The one-dimensional soft-Coulomb model of [Be–H]²⁺

Three electrons on a continuous line repel by w(r) = 1/√(r² + 2.25), in atomic units. Fixed nuclei of charges 4 and 1 at x = −2 and 2 attract each with v(x) = −4/√((x + 2)² + 2.25) − 1/√((x − 2)² + 2.25). E is the lowest doublet. Nuclear repulsion is not included.

Bounds, including those on v, orbital energies and Onsager's cost, are rounded outwards (lower ones down, upper ones up). Gaps and the percentage recovered come from the printed numbers.

Cutting the line at ±11 with Neumann conditions can only lower E, and v ≥ −0.515 outside. With one, two or three electrons out there, their repulsion dropped and the rest bounded as below, the energy is at least −4.379 − 0.515 = −4.894, −2.465 − 2 × 0.515 = −3.495 or −3 × 0.515 = −1.545. So a lower bound for |x| < 11 holds on the whole line, up to −4.894.

At the nuclei, v(−2) = −8/3 − 1/√18.25 = −2.901 and v(2) = −4/√18.25 − 2/3 = −1.603. Inside the cuts, orbitals 1 to 4 have energies of at least −2.465, −1.793, −1.430, −1.134. Dropping w gives E ≥ −2 × 2.465 − 1.793 = −6.723.

Onsager: w is positive definite, so the three electrons with countercharges 2.1 and 0.6 at −2 and 2 have energy ≥ 0, self-terms included. In place of their repulsion, v becomes −1.9/√((x + 2)² + 2.25) − 0.4/√((x − 2)² + 2.25), at a cost of ½(3 + 2.1² + 0.6²)w(0) + 1.26w(4) ≤ 2.885. The new levels inside the cuts give E ≥ −2 × 1.082 − 0.695 − 2.885 = −5.744, recovering 73% of w's effect (about 1.34).

A preliminary trial state gives E ≤ −5.38. Bazley's inequality w ≥ P[P(w + c)⁻¹P]⁻¹P − c holds for any projection P and shift c > 0. If P keeps the orbital products with energy under the cutoff −5.38 + 3c, all others stay at or above −5.38, and a finite matrix gives the bound. Projected singly, the pairs in the orbitals (1,1,2), even or odd under exchange, would trade means for harmonic means:
pair | number | ⟨w⟩ | 1/⟨1/(w + 0.2)⟩ − 0.2
(1,1) even | 1 | 0.559 | 0.543
(1,2) odd | 1.5 | 0.456 − 0.054 ≈ 0.402 | 0.382
(1,2) even | 0.5 | 0.456 + 0.054 ≈ 0.510 | 0.482
First order is about −6.723 + 0.559 + 1.5 × 0.402 + 0.5 × 0.510 ≈ −5.306. The cutoff −4.78 keeps 26 doublets and gives −5.391. The best trial state's main configurations in the first eight orbitals have these uncertified weights.
orbitals | energy | in that matrix's lowest state | in the best trial state
(1,1,2) | −2 × 2.465 − 1.793 = −6.723 | 0.7989 | 0.7957
(1,1,3) | −2 × 2.465 − 1.430 = −6.360 | 0.1280 | 0.1293
(1,1,4) | −2 × 2.465 − 1.134 = −6.064 | 0.0531 | 0.0536
(1,2,3) | −2.465 − 1.793 − 1.430 = −5.688 | 0.0175 | 0.0180
(1,2,4) | −2.465 − 1.793 − 1.134 = −5.392 | 0.0009 | 0.0011
(1,2,2) | −2.465 − 2 × 1.793 = −6.051 | 0.0007 | 0.0007
(2,2,3) | −2 × 1.793 − 1.430 = −5.016 | 0.0003 | 0.0004
all others | – | 0.0006 | 0.0012

Rayleigh–Ritz with walls at ±11 gives upper bounds, and gaps are relative to w's effect, 1.34.
c | cutoff | Neumann states | lower | upper | gap | time
0.2 | −4.78 | 26 | −5.3909 | −5.3855 | 0.40% | 50 ms
0.5 | −3.88 | 86 | −5.3875 | −5.3863 | 0.090% | 70 ms
1 | −2.38 | 366 | −5.38677 | −5.38658 | 0.014% | 0.18 s
1.5 | −0.88 | 914 | −5.386668 | −5.386623 | 0.0034% | 0.64 s
So −5.386668 ≤ E ≤ −5.386623. The trial state has ⟨Σw⟩ ≈ 1.23 and largest natural occupations 1.9935, 0.9990, 0.0059, 0.0015, with 2.34 and 0.66 electrons nearest to x = −2 and 2.

Moving the two nuclei gives:
distance | nuclear repulsion | that plus E
3 | 4w(3) = 1.1926 | [−4.40382, −4.40362]
3.5 | 4w(3.5) = 1.0505 | [−4.43533, −4.43514]
4 | 4w(4) = 0.9363292 | [−4.450339, −4.450293]
4.5 | 4w(4.5) = 0.8433 | [−4.45554, −4.45536]
5.5 | 4w(5.5) = 0.7016 | [−4.45102, −4.45083]
So along this path the total has a local minimum between 4 and 5.5.